Which orbitals give the best lower bound from a few operators: one C–N π bond and one C–N σ bond of cyanamide with its N1–C bond stretched to 1.90 Å

Cyanamide (CH₂N₂, SMILES NC#N, with its heavy atoms numbered from the left), with its N1–C bond stretched from 1.32 to 1.90 Å. Its heavy atoms lie in the xy plane. Bond lengths in Å: C–N3 1.15. We keep 4 electrons in 4 atom-centred combinations of RHF/6-31G orbitals, and freeze the other 18. They are 1 = sp(N1→C), 2 = sp(C→N1), 3 = p(C), 4 = p(N3).

Let a_p and b_p remove an up and a down electron from orbital p, and E_pq = a_p†a_q + b_p†b_q. Then H = Σ h_pq E_pq + ½ Σ (pq|rs) (E_pq E_rs − δ_qr E_ps) is defined by these rounded integrals, with h_pq = h_qp and (pq|rs) = (qp|rs) = (rs|pq). Any others are set to zero. That can drop small repulsion integrals. With that and the rounding, this H is only a model of the active space. Energies are in millihartree.
h11 = −1401, h22 = −1855, h33 = −1621, h44 = −1379, h12 = −203, h13 = −4, h14 = −3, h23 = 2, h24 = −1, h34 = −182
(11|11) = 784, (11|22) = 394, (11|33) = 303, (11|44) = 190, (22|22) = 727, (22|33) = 591, (22|44) = 314, (33|33) = 637, (33|44) = 372, (44|44) = 750
(12|12) = 9, (23|23) = 80, (24|24) = 2, (34|34) = 6
(11|12) = −23, (11|23) = 4, (11|34) = −9, (22|12) = −3, (22|23) = 2, (22|34) = −16, (33|12) = −8, (33|23) = 5, (33|34) = −6, (44|12) = −6, (44|34) = −12
(23|24) = −9

E₀ is the lowest energy of this finite-basis H for 4 electrons with total spin 0. ⟨H⟩ is linear in the moments γ_pq = ⟨E_pq⟩ and Γ(pq|rs) = ⟨E_pq E_rs⟩ − δ_qr γ_ps, the spin-free one- and two-electron reduced density matrices (RDMs). As H is real, we can take the state to be real, with γ_pq = γ_qp and Γ(pq|rs) = Γ(rs|pq) = Γ(qp|sr). Minimizing ⟨H⟩ over all values of the moments that meet a chosen set of necessary conditions is a semidefinite program, and gives a lower bound (the variational 2-RDM method, or bootstrap).

Our operators are the excitations E_pq, the triplet excitations M_pq = √6 b_p†a_q, the singlet pairs S_pq = b_q a_p + b_p a_q, the triplet pairs T_pq = √6 a_q a_p, the hole pairs S† and T†, and c_p = √2 a_p and c†. The square roots only clear fractions. Averaging a state over all directions of its spin leaves γ and Γ unchanged, so we always do so, for trial states too. Then γ and Γ determine the averages of our operators' products. Normal ordering gives
⟨E_pq†E_rs⟩ = δ_pr γ_qs + Γ(qp|rs)
⟨M_pq†M_rs⟩ = 3δ_pr γ_qs − Γ(qp|rs) − 2Γ(qs|rp)
⟨S_pq†S_rs⟩ = Γ(pr|qs) + Γ(ps|qr)
⟨T_pq†T_rs⟩ = Γ(pr|qs) − Γ(ps|qr)
For holes, add 2δ_pq w_rs + 2δ_rs w_pq − δ_ps w_rq − δ_rq w_ps to each Γ(pq|rs), where w = δ − γ.

The N-representability conditions that we impose are:
- Sum rules, two for the number of electrons and one for the total spin: Σ γ_pp = 4, Σ_r Γ(pq|rr) = 3γ_pq and Σ_r Γ(pr|rq) = 0.
- Box bounds: 0 ≤ γ_pp ≤ 2, 0 ≤ Γ(pp|qq) ≤ 4, and any other γ is within ±1 and Γ within ±2.
- ⟨A†A⟩ ≥ 0 for each single operator A above.
- The square O†O has ⟨O†O⟩ ≥ 0 for every real combination O of the operators in a chosen basis, so that their moment matrix ⟨A†B⟩ is positive semidefinite. It has a block for each type of operator, and the constant 1 counts as type E. Complete blocks give the P (S, T), Q (S†, T†) and G (E, M) conditions.

This H is small enough to diagonalize, so we do that first. To make a trial state, we take the main kets of the exact lowest state, and optimize and round their amplitudes. This trial state, which we don't normalize, gives an upper bound. In its kets, pq creates the singlet pair a_p†b_q† + a_q†b_p†, and pp creates a_p†b_p†.
ψ = 50|12 34⟩ + 37|22 34⟩ + 36|12 44⟩ + 32|22 44⟩ + 29|12 33⟩ + 28|11 34⟩ + 21|22 33⟩ + 20|11 44⟩ + 19|11 33⟩ + 5|14 23⟩ − 2|33 44⟩
Its energy is U ≈ −4734.005, and its correlation energy, counted from the determinant of its most occupied natural orbitals, is 66. The orbitals hold 0.91, 1.09, 0.92 and 1.08 electrons. By the gap we mean U minus the lower bound, and by a gain or loss a rise or fall of the lower bound. We also solve with complete blocks beforehand, and use that bound and E₀ to judge our progress and decide when to stop.

We start with an empty basis. The bound is then −5569.

A complete block is the same condition in any orbitals, but a few operators are not, and nor are the box bounds. We add up to 22 operators in these orbitals, and then start again in localized orbitals that span the same space. To set that budget, we made a first run in each set of orbitals, not shown here. Each could go past 9 operators while its gap was still large, but had to stop once it had 21 or more. They added 22 and 23 respectively, and both were cut off with their gaps still large. We took the smallest number, but at least 9. At each step we look for single operators or small groups that would rule out the current minimizer, and shortlist them, mainly by cheap estimates that use ψ. We try each candidate by solving again, and keep the one that raises the bound most per operator. Those that we show or work through are picked afterwards: the winner, and a sample that favours large gains and violations. Choices are made before rounding, and ties or very near ties are broken arbitrarily. Gains, losses and computed bounds follow from the rounded gaps, so a very small gain or loss shows as zero. Moments, matrix entries, weights and other diagnostics are each rounded from unrounded values, so they can disagree in the last digits, or show as zero when small. Numbers are computed in floating point unless they are called proved. Proved bounds are rounded outwards, and the windows between them come from the printed numbers, as do percentages. By the minimizer we mean the optimal moments, taken near their analytic centre if they aren't unique.

The dual solution is a certificate: it writes ⟨H⟩ as the bound plus nonnegative terms, such as weighted squares. A term's slack is its value in ψ, so the slacks add up to the gap and show where the bound, or ψ, falls short. In a tight certificate, an operator's square can therefore have a large weight only if the operator nearly annihilates ψ. A certificate's split into squares isn't unique, so squares that we quote in different places can come from different splits.

Step 1. The gap is 835. We try 22 candidates, and show 9.
Terms with most slack, taking at most one from each block: 80(2 + Γ(23|23)) has 159; 34(2 − Γ(11|12)) has 55; the square of S11† with weight 61 has 51.
(a) The minimizer has Γ(23|23) = −2 (−0.01 in ψ; coefficient 80 in ⟨H⟩, counting every term with this moment), Γ(22|22) = 0 and Γ(33|33) = 0. For O = S22 + S33,
⟨O†O⟩ = 2Γ(22|22) + 2Γ(33|33) + 4Γ(23|23) = 0.00 + 0.00 − 8.00 = −8.00, against 1.3 in ψ.
Adding S22 and S33 would constrain Γ(23|23), whose box-bound term has slack 159. They gain 160.
(b) The minimizer has Γ(12|22) = −2 (0.53 in ψ; coefficient −6 in ⟨H⟩), γ11 = 1, γ12 = 1, γ22 = 1, Γ(11|22) = 1 and Γ(12|21) = 1. For O = M21 − 0.8 M22,
⟨O†O⟩ = [3γ11 − 2Γ(11|22) − Γ(12|21)] + 0.64[3γ22 − 3Γ(22|22)] − 1.6[3γ12 − 3Γ(12|22)] = 0.00 + 1.92 − 14.40 = −12.48, against 0.1 in ψ.
Adding M21 and M22 would constrain γ12 and Γ(12|22), whose box-bound terms have slack 33 + 15 = 48. They gain 18.
(c) The minimizer has γ33 = 1. For O = S22† + S33†,
⟨O†O⟩ = [4 − 4γ22 + 2Γ(22|22)] + [4 − 4γ33 + 2Γ(33|33)] + 4Γ(23|23) = 0.00 + 0.00 − 8.00 = −8.00, against 1.2 in ψ.
Adding S22† and S33† would constrain Γ(23|23), whose box-bound term has slack 159. They gain 160.
Gains from other candidates: E11 and E12 → 57; E23, E24 and E32 → 170; M11 and M21 → 69; M22, M42 and M43 → 62; M23, M42 and M43 → 46; M42 and M43 → 11.
We keep S22 and S33.

Step 2. The gap is 675. We try 22 candidates, and show 11.
(a) The minimizer has Γ(23|24) = 2 (0.01 in ψ; coefficient −18 in ⟨H⟩), Γ(22|22) = 0, Γ(33|44) = 1 and Γ(34|43) = 1. For O = S22 − 0.8 S34,
⟨O†O⟩ = 2Γ(22|22) + 0.64[Γ(33|44) + Γ(34|43)] − 3.2Γ(23|24) = 0.00 + 1.28 − 6.40 = −5.12, against 1.7 in ψ.
Adding S34 would constrain Γ(23|24) and Γ(33|34), whose box-bound terms have slack 36 + 22 = 58. It gains 49.
(b) The minimizer has Γ(24|24) = −2 (0.00 in ψ; coefficient 2 in ⟨H⟩) and Γ(44|44) = 0. For O = S22 + S44,
⟨O†O⟩ = 2Γ(22|22) + 2Γ(44|44) + 4Γ(24|24) = 0.00 + 0.00 − 8.00 = −8.00, against 1.6 in ψ.
Adding S44 would constrain Γ(34|34) and Γ(24|24), whose box-bound terms have slack 14 + 4 = 18. It gains 16.
(c) The minimizer has Γ(12|22) = −2 (0.53 in ψ; coefficient −6 in ⟨H⟩), Γ(11|22) = 1 and Γ(12|21) = 1. For O = S22 + 0.8 S12,
⟨O†O⟩ = 2Γ(22|22) + 0.64[Γ(11|22) + Γ(12|21)] + 3.2Γ(12|22) = 0.00 + 1.28 − 6.40 = −5.12, against 3.4 in ψ.
Adding S12 would constrain Γ(12|22), whose box-bound term has slack 15. It gains 11.
Gains from other candidates: E11 and E12 → 57; E23 and E24 → 51; M11 and M21 → 45; M21 and M22 → 17; M23, M42 and M43 → 44; M42 and M43 → 11; S24 → 0; S22† and S34† → 31.
We keep S34, which takes a singlet pair from p(C) and p(N3). The new certificate has S34 in the square of S34 − 0.8 S22 + 0.53 S33, with weight 5.6, and its cross terms with S34 supply all of the coefficient −18 of Γ(23|24) in ⟨H⟩.

Step 3. The gap is 626. We try 23 candidates, and show 6.
Terms with most slack: 34(2 − Γ(11|12)) has 55; the square of M24 with weight 38 has 52.
The off-diagonal moments that lower the minimizer's energy most, relative to ψ, are Γ(11|12) = 2 (0.39 in ψ; coefficient −46 in ⟨H⟩), Γ(23|42) = 2 (−0.51 in ψ; coefficient −18 in ⟨H⟩), Γ(22|34) = 2 (1.01 in ψ; coefficient −32 in ⟨H⟩) and γ12 = 1 (0.92 in ψ; coefficient −406 in ⟨H⟩).
Gains from some candidates: E11 and E12 → 61; M24, M42 and M43 → 14; S23 → 24; S44 → 18; S11† and S12† → 32; T23† and T24† → 34.
A larger group can help where its members can't. So when progress is slow, we may also add many of a block's operators at once, and repeatedly drop those that the certificate needs least. Of the groups along the way that are small enough for one step (never over 14) and keep over 15% of the gain that the pruning starts with, we take the one that gains most per operator. Blocks that are hardly violated or lack fewer than four operators are left out. A dash means that the operators added gain too little to be worth pruning, or that pruning left no such group.
block | lowest eigenvalue if complete | missing operators | gain from all | group left by pruning | its gain | per operator
E | −7.8 | 17 | 560 | 1, E12, E21, E22, E33, E34, E43, E44 | 437 | 55
M | −15 | 16 | 516 | M11, M12, M13, M14, M21, M24, M31, M33, M34, M41, M42, M43, M44 | 491 | 38
S | −8.9 | 7 | 294 | S11, S12, S13, S14, S23, S24, S44 | 294 | 42
S† | −8.0 | 10 | 344 | S11†, S12†, S13†, S14†, S22†, S23†, S24†, S33†, S34†, S44† | 344 | 34
T | −5.2 | 6 | 76 | T13, T14 | 34 | 17
T† | −5.2 | 6 | 76 | T23†, T24† | 34 | 17
c | −1.2 | 4 | 32 | – | – | –
c† | −1.2 | 4 | 13 | – | – | –
We keep the constant, E12, E21, E22, E33, E34, E43 and E44.

In tables, O combines the new operators, and perhaps some already in the basis, so that its square has a negative average at the minimizer.

Steps 4 to 11, showing only what we keep:
step | gap | add | O | ⟨O†O⟩ | in ψ | gain
4 | 189.4 | E23 | E23 + 0.7 E22 − 0.7 E44 | −5.4 | 0.65 | 40.9
5 | 148.5 | E24 | E23 − 0.8 E24 | −2.6 | 0.05 | 35.8
6 | 112.7 | E32 | E32 + 0.6 E12 + 0.6 E24 | −1.5 | 1.4 | 22.1
7 | 90.6 | E42 | E24 + E42 | −2.4 | 1.1 | 23.1
8 | 67.5 | S44 | S33 + S44 − 0.8 S34 | −1.5 | 0.46 | 18.7
9 | 48.8 | S11, S12 | S11 − 0.8 S12 + 0.8 S22 | −1.2 | 0.24 | 19.1
10 | 29.70 | M21, M22 | M21 − 0.6 M22 | −0.31 | 0.013 | 8.30
11 | 21.40 | S34†, S44† | S44† + 0.5 S34† | −0.061 | 0.017 | 2.78

With 22 operators added, the bound is −4752.63 and the gap is 18.62.

The sum-of-squares certificate for the conditions that we chose, rounded to rational numbers and verified in exact arithmetic, proves E₀ ≥ −4752.63. These are some of its main squares:
weight | operator | slack
369 | E22 + 0.77 E33 + 0.55 E44 − 2.24 + … | 1.6
59 | S44 − 0.8 S34 + 0.18 S33 + 0.12 S22 | 1.2
44 | S12 − 0.76 S11 − 0.69 S22 | 0.02
The sum E33 + E44 counts the electrons in p(C) and p(N3) together, and that number fluctuates much less than its parts: its variance is 0.0008 in ψ, against 0.32 for E33 alone.
The operator S44 − 1.1 S34 takes an electron from the antibonding combination of p(N3) and p(C), φ4 − 1.1φ3 (where φ_p is orbital p), which holds only 0.07 electrons. So its square averages to only 0.15 in ψ, against 0.81 for S44 alone.
The operator S12 − 0.9 S22 takes an electron from the antibonding combination of sp(N1→C) and sp(C→N1), φ1 − 0.9φ2, which holds only 0.07 electrons. So its square averages to only 0.11 in ψ, against 1.3 for S12 alone.

With the trial state, we have proved −4752.63 ≤ E₀ ≤ −4734.00, a window of 18.63, or 28% of ψ's correlation energy. Our earlier diagonalization gave E₀ ≈ −4734.45, so the lower bound is off by 18.18 and the upper by 0.45.

Now take localized orbitals. In terms of the first set of orbitals χ, they are:
1 = σ(N1–C) ≈ 0.66χ1 + 0.75χ2
2 = πy(C–N3) ≈ 0.67χ3 + 0.74χ4
3 = σ*(N1–C) ≈ 0.75χ1 − 0.66χ2
4 = π*(C–N3) ≈ 0.74χ3 − 0.67χ4
The integrals are rounded afresh, so E₀ may change a little:
h11 = −1860, h22 = −1669, h33 = −1396, h44 = −1331, h13 = 198, h14 = −1, h23 = 1, h24 = −138, h34 = 2
(11|11) = 560, (11|22) = 334, (11|33) = 560, (11|44) = 378, (22|22) = 526, (22|33) = 321, (22|44) = 526, (33|33) = 619, (33|44) = 364, (44|44) = 552
(12|12) = 18, (13|13) = 175, (14|14) = 31, (23|23) = 12, (24|24) = 160, (34|34) = 24
(11|12) = 2, (11|13) = −20, (11|23) = 4, (11|24) = 101, (11|34) = −4, (22|12) = −2, (22|13) = −96, (22|23) = −4, (22|24) = −41, (33|12) = 4, (33|13) = 45, (33|14) = 2, (33|23) = 4, (33|24) = 91, (33|34) = −5, (44|13) = −110, (44|14) = 2, (44|23) = −5, (44|24) = −17, (44|34) = −2
(12|13) = 4, (12|14) = 22, (12|23) = −14, (12|34) = −19, (13|23) = 3, (13|24) = −40, (14|23) = −18, (14|34) = −26, (23|24) = 2, (23|34) = 16, (24|34) = −4

As before, we first diagonalize H, solve with complete blocks, and make a trial state:
ψ = 50|11 22⟩ − 9|11 44⟩ − 9|22 33⟩ − 2|12 34⟩ + 2|33 44⟩ + |13 22⟩ − |22 44⟩
Its energy is U ≈ −4737.027, and its correlation energy, counted from its first ket, is 65. The orbitals hold 1.93, 1.93, 0.07 and 0.07 electrons.

With the same starting basis, the bound is −8932.

Steps 1 to 4, showing only what we keep:
step | gap | add | O | ⟨O†O⟩ | in ψ | gain
1 | 4195 | M11, M13, M24, M33 | M13 + M24 − 0.8 M11 − 0.8 M33 | −50 | 0.3 | 1954
2 | 2241 | M31 | M31 − 0.8 M13 + 0.8 M24 | −15 | 4.1 | 319
3 | 1922 | M42 | M24 − M42 | −6.0 | 3.9 | 160
4 | 1762 | M23 | M23 − 0.8 M24 | −12 | 0.1 | 144

Step 5. The gap is 1618. We try 22 candidates, and show 12.
Terms with most slack: the square of M13 + 0.9 M42 − 0.86 M31 − 0.53 M24 + … with weight 20 has 118; 58(2 − Γ(13|42)) has 117.
(a) The minimizer has Γ(34|34) = −2 (0.01 in ψ; coefficient 24 in ⟨H⟩) and Γ(12|14) = −2 (0.00 in ψ; coefficient 44 in ⟨H⟩). For A = S24, B = S44, C = S11 and D = S33,
⟨A†A⟩ = Γ(22|44) + Γ(24|42) = 0
⟨A†B⟩ = 2Γ(24|44) = −3.31, ⟨B†B⟩ = 2Γ(44|44) = 0
⟨A†C⟩ = 2Γ(12|14) = −4, ⟨B†C⟩ = 2Γ(14|14) = −4, ⟨C†C⟩ = 2Γ(11|11) = 0
⟨A†D⟩ = 2Γ(23|43) = −4, ⟨B†D⟩ = 2Γ(34|34) = −4, ⟨C†D⟩ = 2Γ(13|13) = −2, ⟨D†D⟩ = 2Γ(33|33) = 0.01
So O = A + B + 0.9C + 0.9D has ⟨O†O⟩ = −39, against 2.1 in ψ.
Adding S11, S24, S33 and S44 would constrain Γ(12|14), Γ(23|43), Γ(14|14) and Γ(34|34), whose box-bound terms have slack 88 + 64 + 61 + 48 = 261. They gain 519.
(b) The minimizer has Γ(14|32) = 2 (0.00 in ψ; coefficient −36 in ⟨H⟩) and Γ(12|34) = 2 (0.00 in ψ; coefficient −38 in ⟨H⟩). For A = S13† and B = S24†,
⟨A†A⟩ = 2 − γ11 − γ33 + Γ(11|33) + Γ(13|31) = 0
⟨A†B⟩ = Γ(12|34) + Γ(14|32) = 4, ⟨B†B⟩ = 2 − γ22 − γ44 + Γ(22|44) + Γ(24|42) = 0
So O = A − B has ⟨O†O⟩ = −8.0, against 0.01 in ψ.
Adding S13† and S24† would constrain Γ(12|34) and Γ(14|32), whose box-bound terms have slack 76 + 72 = 148. They gain 144.
Gains from other candidates: M12 → 86; M14 → 117; M14, M43 and M44 → 387; M22 → 114; M22, M43 and M44 → 154; M43 → 54; M44 → 114; S11 and S24 → 88; S13, S24 and S44 → 285; S11† and S24† → 88.
We keep S11, S24, S33 and S44. The new certificate has S11 in the square of S33 + 0.56 S11 + 0.16 S24 + 0.12 S44, with weight 119, and its cross terms with S11 supply all of the coefficient 44 of Γ(12|14) in ⟨H⟩.

Step 6. The gap is 1099. We try 24 candidates, and show 14.
Terms with most slack: 61(2 − Γ(13|42)) has 124; 62(2 − Γ(13|24)) has 119; 52(2 − Γ(14|34)) has 104.
(a) The minimizer has Γ(14|32) = 2 (0.00 in ψ; coefficient −36 in ⟨H⟩) and Γ(12|34) = 2 (0.00 in ψ; coefficient −38 in ⟨H⟩). For A = S13† and B = S24†,
⟨A†A⟩ = 2 − γ11 − γ33 + Γ(11|33) + Γ(13|31) = 0
⟨A†B⟩ = Γ(12|34) + Γ(14|32) = 4, ⟨B†B⟩ = 2 − γ22 − γ44 + Γ(22|44) + Γ(24|42) = 0.00
So O = A − B has ⟨O†O⟩ = −8.0, against 0.01 in ψ.
Adding S13† and S24† would constrain Γ(12|34) and Γ(14|32), whose box-bound terms have slack 76 + 72 = 148. They gain 144.
(b) The minimizer has Γ(14|32) = 2 (0.00 in ψ; coefficient −36 in ⟨H⟩), Γ(12|34) = 2 (0.00 in ψ; coefficient −38 in ⟨H⟩), Γ(11|33) = 0, Γ(13|31) = 0, Γ(22|44) = 0.00 and Γ(24|42) = 0.00. For O = S13 − S24,
⟨O†O⟩ = [Γ(11|33) + Γ(13|31)] + [Γ(22|44) + Γ(24|42)] − 2[Γ(12|34) + Γ(14|32)] = 0.00 + 0.00 − 8.00 = −8.00, against 0.01 in ψ.
Adding S13 would constrain Γ(14|34), Γ(12|34) and Γ(14|32), whose box-bound terms have slack 104 + 76 + 72 = 252. It gains 356.
Gains from other candidates: E14 and E43 → 53; M12 → 86; M21 → 54; M22 → 129; M34 → 35; M43 → 50; M43 and M44 → 182; M44 → 129; S22 → 219; S23 → 34; S13†, S24† and S44† → 264; S13† and S44† → 104.
We keep S13, which takes a singlet pair from σ(N1–C) and σ*(N1–C). Since S13 takes an electron from the nearly empty σ*(N1–C), it nearly annihilates ψ, and its square averages to only 0.0045 there. The new certificate has S13 in the square of S13 + 0.29 S33 + 0.09 S11 − 0.06 S44 + …, with weight 217, and its cross terms with S13 supply all of the coefficient −52 of Γ(14|34) in ⟨H⟩.

Step 7. The gap is 743. We try 22 candidates, and show 10.
Slack in each block or other part of the certificate, leaving out any that rounds to zero: box bounds 656, single operators 22, M 23, S 42.
Terms with most slack: 61(2 − Γ(13|42)) has 123; 62(2 − Γ(13|24)) has 119; 28(2 − Γ(12|32)) has 56.
(a) The minimizer has Γ(12|32) = 2 (0.00 in ψ; coefficient −28 in ⟨H⟩), Γ(22|22) = 0.08 (1.92 in ψ), γ11 = 1.03, γ22 = 1.03, γ33 = 0.97, Γ(11|33) = 0.00 and Γ(13|31) = 0.00. For O = S13† − S22†,
⟨O†O⟩ = [2 − γ11 − γ33 + Γ(11|33) + Γ(13|31)] + [4 − 4γ22 + 2Γ(22|22)] − 4Γ(12|32) = 0.00 + 0.04 − 8.00 = −7.96, against 0.13 in ψ.
Adding S13† and S22† would constrain Γ(12|32), whose box-bound term has slack 56. They gain 56.
(b) The minimizer has Γ(13|42) = 2 (−0.03 in ψ; coefficient −80 in ⟨H⟩), γ44 = 0.97 and Γ(24|42) = 0.00. For O = E13 − E24,
⟨O†O⟩ = [γ33 + Γ(13|31)] + [γ44 + Γ(24|42)] − 2Γ(13|42) = 0.97 + 0.97 − 4.00 = −2.06, against 0.19 in ψ.
Adding E13 and E24 would constrain Γ(13|42), whose box-bound term has slack 123. They gain 62.
(c) The minimizer has Γ(22|24) = 2 (0.00 in ψ; coefficient −82 in ⟨H⟩) and Γ(22|44) = 0.00. For O = S22 − S24,
⟨O†O⟩ = 2Γ(22|22) + [Γ(22|44) + Γ(24|42)] − 4Γ(22|24) = 0.16 + 0.00 − 8.00 = −7.84, against 3.8 in ψ.
Adding S22 would constrain Γ(12|32), Γ(22|24), Γ(12|12) and Γ(23|23), whose box-bound terms have slack 56 + 52 + 36 + 24 = 168. It gains 199.
Gains from other candidates: M12 → 87; M43 → 50; M43 and M44 → 169; M44 → 114; S14 → 9; T12 and T34 → 40; T12† and T34† → 40.
We keep S22, which takes a singlet pair from πy(C–N3).

Step 8. The gap is 544. We try 23 candidates, and show 12.
Slack by part: box bounds 487, single operators 18, M 7, S 32.
Terms with most slack: 61(2 − Γ(13|42)) has 124; 62(2 − Γ(13|24)) has 119.
(a) The minimizer has Γ(11|12) = −2 (0.00 in ψ; coefficient 4 in ⟨H⟩). For A = M11 and B = M21,
⟨A†A⟩ = 3γ11 − 3Γ(11|11) = 0.57
⟨A†B⟩ = −3Γ(11|12) = 6, ⟨B†B⟩ = 3γ11 − 2Γ(11|22) − Γ(12|21) = 0
So O = A − B has ⟨O†O⟩ = −11, against 0.2 in ψ.
Adding M21 would constrain Γ(12|23), Γ(12|13), Γ(11|12), Γ(13|32) and 2 more, whose box-bound terms have slack 47 + 16 + 6 + 2 + 3 = 74. It gains 109.
(b) The minimizer has Γ(13|42) = 2 (−0.03 in ψ; coefficient −80 in ⟨H⟩) and Γ(12|43) = −0.95 (0.05 in ψ; coefficient −38 in ⟨H⟩). For A = T14† and B = T23†,
⟨A†A⟩ = 6 − 3γ11 − 3γ44 + Γ(11|44) − Γ(14|41) = 0.55
⟨A†B⟩ = Γ(12|43) − Γ(13|42) = −2.95, ⟨B†B⟩ = 6 − 3γ22 − 3γ33 + Γ(22|33) − Γ(23|32) = 0.55
So O = A + B has ⟨O†O⟩ = −4.8, against 0.54 in ψ.
Adding T14† and T23† would constrain Γ(13|42), whose box-bound term has slack 124. They gain 87.
(c) The minimizer has γ23 = −0.67 (0.00 in ψ; coefficient 2 in ⟨H⟩), Γ(23|23) = 0.46 (0.00 in ψ; coefficient 12 in ⟨H⟩), γ22 = 1.81, γ33 = 0.19, Γ(22|33) = 0.36, Γ(23|32) = −0.19, Γ(23|33) = −0.01 and Γ(33|33) = 0.13. For O = M33 + 0.8 M23 + 0.5 M32,
⟨O†O⟩ = [3γ33 − 3Γ(33|33)] + 0.64[3γ33 − 2Γ(22|33) − Γ(23|32)] + 0.25[3γ22 − 2Γ(22|33) − Γ(23|32)] − 4.8Γ(23|33) + [3γ23 − 3Γ(23|33)] − 2.4Γ(23|23) = 0.18 + 0.03 + 1.23 + 0.05 − 1.98 − 1.10 = −1.59, against 1.4 in ψ.
Adding M32 would constrain Γ(13|32) and Γ(11|23), whose box-bound terms have slack 2 + 1 = 3. It gains 10.
Gains from other candidates: E13 and E24 → 107; M14 → 6; M34, M43 and M44 → 158; M41 → 90; M41, M43 and M44 → 267; M43 → 49; S12 → 14; S12† and S23† → 80; T14 and T23 → 87.
We keep M21, which moves an electron from σ(N1–C) to πy(C–N3) and flips its spin. Since M21 puts an electron into the nearly full πy(C–N3), it nearly annihilates ψ, and its square averages to only 0.18 there. The new certificate has M21 in the square of M21 − 0.22 M23 − 0.04 M13 − 0.03 M33 + …, with weight 32, and its cross terms with M21 supply all of the coefficient 8 of Γ(12|13) in ⟨H⟩.

Step 9. The gap is 435. We try 22 candidates, and show 7.
Off the diagonal, the energy is lowered most by Γ(11|24) = −2 (0.00 in ψ; coefficient 202 in ⟨H⟩), Γ(13|22) = 1.22 (0.06 in ψ; coefficient −192 in ⟨H⟩), Γ(13|42) = 2 (−0.03 in ψ; coefficient −80 in ⟨H⟩) and Γ(13|24) = 2 (0.08 in ψ; coefficient −80 in ⟨H⟩).
add | O | ⟨O†O⟩ | in ψ | gain
M14 | M11 + M14 | −15 | <0.1 | 18
M41 | M11 + 0.7 M41 | −5.4 | 2.8 | 131
M43 | M33 + M43 | −11 | 0.2 | 147
M44 | M23 + M44 | −12 | <0.1 | 35
S34 | S24 − S34 | −7.8 | 0.02 | 18
T14, T23 | T14 + T23 | −4.6 | 0.54 | 84
T14†, T23† | T14† + T23† | −4.6 | 0.54 | 84
We keep M43, which moves an electron from σ*(N1–C) to π*(C–N3) and flips its spin. The new certificate has M43 in the square of M21 + 0.88 M43 + 0.23 M23 + 0.07 M24 + …, with weight 23, and its cross terms with M43 supply all of the coefficient −80 of Γ(13|42) in ⟨H⟩.

Steps 10 to 14, showing only what we keep:
step | gap | add | O | ⟨O†O⟩ | in ψ | gain
10 | 287.8 | M41 | M11 + 0.8 M41 | −6.2 | 3.6 | 130.3
11 | 157.5 | M22 | M22 − 0.7 M13 + 0.7 M43 | −6.4 | 0.21 | 44.3
12 | 113.2 | M12 | M12 − M21 | −10 | 0.4 | 41.3
13 | 71.9 | M14 | M14 − 0.9 M13 | −4.6 | 0.18 | 19.7
14 | 52.2 | E13, E24, E31 | E24 − 0.7 E13 − 0.5 E31 | −0.68 | 0.30 | 11.8

With 22 operators added, the bound is −4777.4 and the gap is 40.4.

The sum-of-squares certificate for the conditions that we chose, rounded to rational numbers and verified in exact arithmetic, proves E₀ ≥ −4777.5. These are some of its main squares:
weight | operator | slack
164 | S13 + 0.52 S33 + 0.11 S11 − 0.09 S44 + … | 1.5
82 | S44 + 0.26 S22 + 0.19 S33 + 0.09 S11 | 2.8
71 | M13 − 0.57 M11 − 0.24 M31 − 0.14 M33 + … | 2.1
To see why S33 and S11 go together, note that S33|22 33⟩ = S11|11 22⟩. These kets have amplitudes −9 and 50 in ψ, so they cancel in S33 + 0.18 S11. Its square averages to 0.0002 in ψ, against 0.13 for S33 alone.

With the trial state, we have proved −4777.5 ≤ E₀ ≤ −4737.0, a window of 40.5, or 62% of ψ's correlation energy. Our earlier diagonalization gave E₀ ≈ −4737.5, so the lower bound is off by 40.0 and the upper by 0.5.

Each set of orbitals has its own trial state, and complete blocks would leave them gaps of 3.60 and 3.69. So to compare them, we give how far each gap is above that:
operators added, at most | atom-centred orbitals | localized orbitals
0 | 831 | 4191
4 | 622 | 2237
9 | 622 | 1614
13 | 109.1 | 540
18 | 26.10 | 68.2
22 | 15.02 | 36.7